The π–π dispersion coefficient between 4-pyrone and cyclopropenethione

4-Pyrone, C₅H₄O₂, is the planar ring O–CH–CH–C(O)–CH–CH, numbered 1 to 6 in that order, with O7 on C4. The ring atoms lie on a circle in the yz plane, with z pointing from its centre to O1 and numbers increasing from +z towards +y, and outside bonds are radial. Its bonds, and their symmetric copies, are O1–C2 = 1.34, C2–C3 = 1.36, C3–C4 = 1.47, C4–O7 = 1.23 and C–H = 1.09 Å. It is described by 8 π electrons (42 more are frozen) in 7 orbitals: π₁² π₂² π₃² π₄² of Hartree–Fock (RHF) in cc-pVDZ, and the 3 virtual π combinations closest to the STO-3G space.

Cyclopropenethione, C₃H₂S, is the planar ring C(S)–CH–CH, numbered 1 to 3 in that order, with S4 on C1. The ring atoms lie on a circle in the yz plane, with z pointing from its centre to C1 and numbers increasing from +z towards +y, and outside bonds are radial. Its bonds, and their symmetric copies, are C1–C2 = 1.43, C2–C3 = 1.34, C1–S4 = 1.62 and C–H = 1.09 Å. It is described by 4 π electrons (32 more are frozen) in 4 orbitals: π₁² π₂² of Hartree–Fock (RHF) in cc-pVDZ, and the 2 virtual π combinations closest to the STO-3G space.

Each is in the lowest totally symmetric singlet state of its Coulomb Hamiltonian, whose rounded integrals define a finite-basis problem. Let s and ω be the squared transition dipoles along an axis i and the excitation energies of 4-pyrone, s′ and ω′ those of cyclopropenethione along j, and X_ij = Σss′/(ω + ω′). Bound the dispersion energy −C₆/R⁶ in atomic units from moments of the two spectra. Bounds are rounded outwards. Widths are taken from the printed bounds; other table entries, intermediate steps and diagnostics use unrounded values.

As exceptions, the intervals for C₆, the geometric mean and Tang's rule come from other printed intervals. So does any percentage after “at least”, which is rounded down.

In each energy, 1/(ω + ω′) has derivatives of alternating sign. So Gauss's rule from k Lanczos steps (a₁ is the mean ω, b₁ its spread) bounds X from below, and Radau's, with one more line at the gap Δ, from above. The ground states and gaps come from untimed diagonalizations, and are then verified. Each row gives a spectrum's main excitation, its moments, and both rules as strengths at energies (π orbitals give no dipole along x):
spectrum | largest part | Δ | Σs | a₁ | b₁ | Radau, k = 1 | a₂ | Gauss, k = 2
4-pyrone, z | 59% π₄ → π₅ | 0.315 | 6.991 | 0.4051 | 0.0962 | 3.723 at 0.3150, 3.269 at 0.5078 | 0.6167 | 6.082 at 0.3679, 0.909 at 0.6539
4-pyrone, y | 33% π₃ → π₅ | 0.329 | 2.019 | 0.4735 | 0.0988 | 0.643 at 0.3290, 1.375 at 0.5411 | 0.7147 | 1.790 at 0.4382, 0.229 at 0.7501
cyclopropenethione, z | 89% π₂ → π₄ | 0.319 | 4.864 | 0.3377 | 0.0887 | 4.658 at 0.3190, 0.206 at 0.7595 | 0.8340 | 4.722 at 0.3223, 0.142 at 0.8494
cyclopropenethione, y | 75% π₁ → π₃ | 0.290 | 1.870 | 0.5029 | 0.0952 | 0.312 at 0.2900, 1.558 at 0.5455 | 0.6544 | 1.517 at 0.4570, 0.353 at 0.7003

The gaps alone give X_zz ≤ 6.991×4.864/(0.315 + 0.319) ≈ 53.7, and the means give X_zz ≥ 6.991×4.864/(0.4051 + 0.3377) ≈ 45.7. The two-line Radau spectra give X_zz ≤ 3.723×4.658/0.6340 + 3.723×0.206/1.0745 + 3.269×4.658/0.8268 + 3.269×0.206/1.2673 ≈ 47.1, and the Gauss ones X_zz ≥ 6.082×4.722/0.6902 + 6.082×0.142/1.2173 + 0.909×4.722/0.9762 + 0.909×0.142/1.5033 ≈ 46.8. Averaged over orientations, C₆ = ⅔(X_zz + X_zy + X_yz + X_yy).
k | Lanczos ms | X_zz | X_zy | X_yz | X_yy | C₆ | width/middle
1 | 0.6 | [45.7, 47.1] | [14.39, 14.78] | [12.10, 12.42] | [3.865, 3.959] | [50.7, 52.2] | 2.9%
2 | 1 | [46.807, 46.876] | [14.673, 14.696] | [12.339, 12.363] | [3.9310, 3.9373] | [51.833, 51.915] | 0.16%
3 | 1 | [46.8590, 46.8646] | [14.6931, 14.6940] | [12.3549, 12.3571] | [3.93611, 3.93643] | [51.8954, 51.9015] | 0.012%

From k = 2, taking only 4-pyrone to k = 3 closes 68% of the unrounded width, and taking only cyclopropenethione there closes 24%.

At a fixed orientation, the pair of axes along the separation (listed first) counts four times and each transverse pair once. For example:
axes of 4-pyrone | parallel axes of cyclopropenethione | C₆ | k = 3
x, y, z | x, y, z | X_yy + X_zz | [50.7951, 50.8011]
x, y, z | x, z, y | X_yz + X_zy | [27.0480, 27.0511]
x, y, z | z, x, y | X_zy | [14.6931, 14.6940]
x, y, z | y, x, z | X_zz | [46.8590, 46.8646]
z, x, y | x, y, z | X_yz | [12.3549, 12.3571]
z, x, y | x, z, y | X_yy | [3.93611, 3.93643]
z, x, y | z, x, y | X_yy + 4X_zz | [191.372, 191.395]

With up to 14 steps, the like pairs' coefficients are C in [66.022, 66.023] (4-pyrone) and C′ in [40.919, 40.920] (cyclopropenethione). Their geometric mean, [51.976, 51.978], is an upper bound by Cauchy–Schwarz, and is at least 0.14% too high. With the mean polarizabilities α in [14.973, 14.974] and α′ in [12.465, 12.466], Tang's rule 2CC′/(Cα′/α + C′α/α′) gives [51.895, 51.897], which overlaps the enclosure.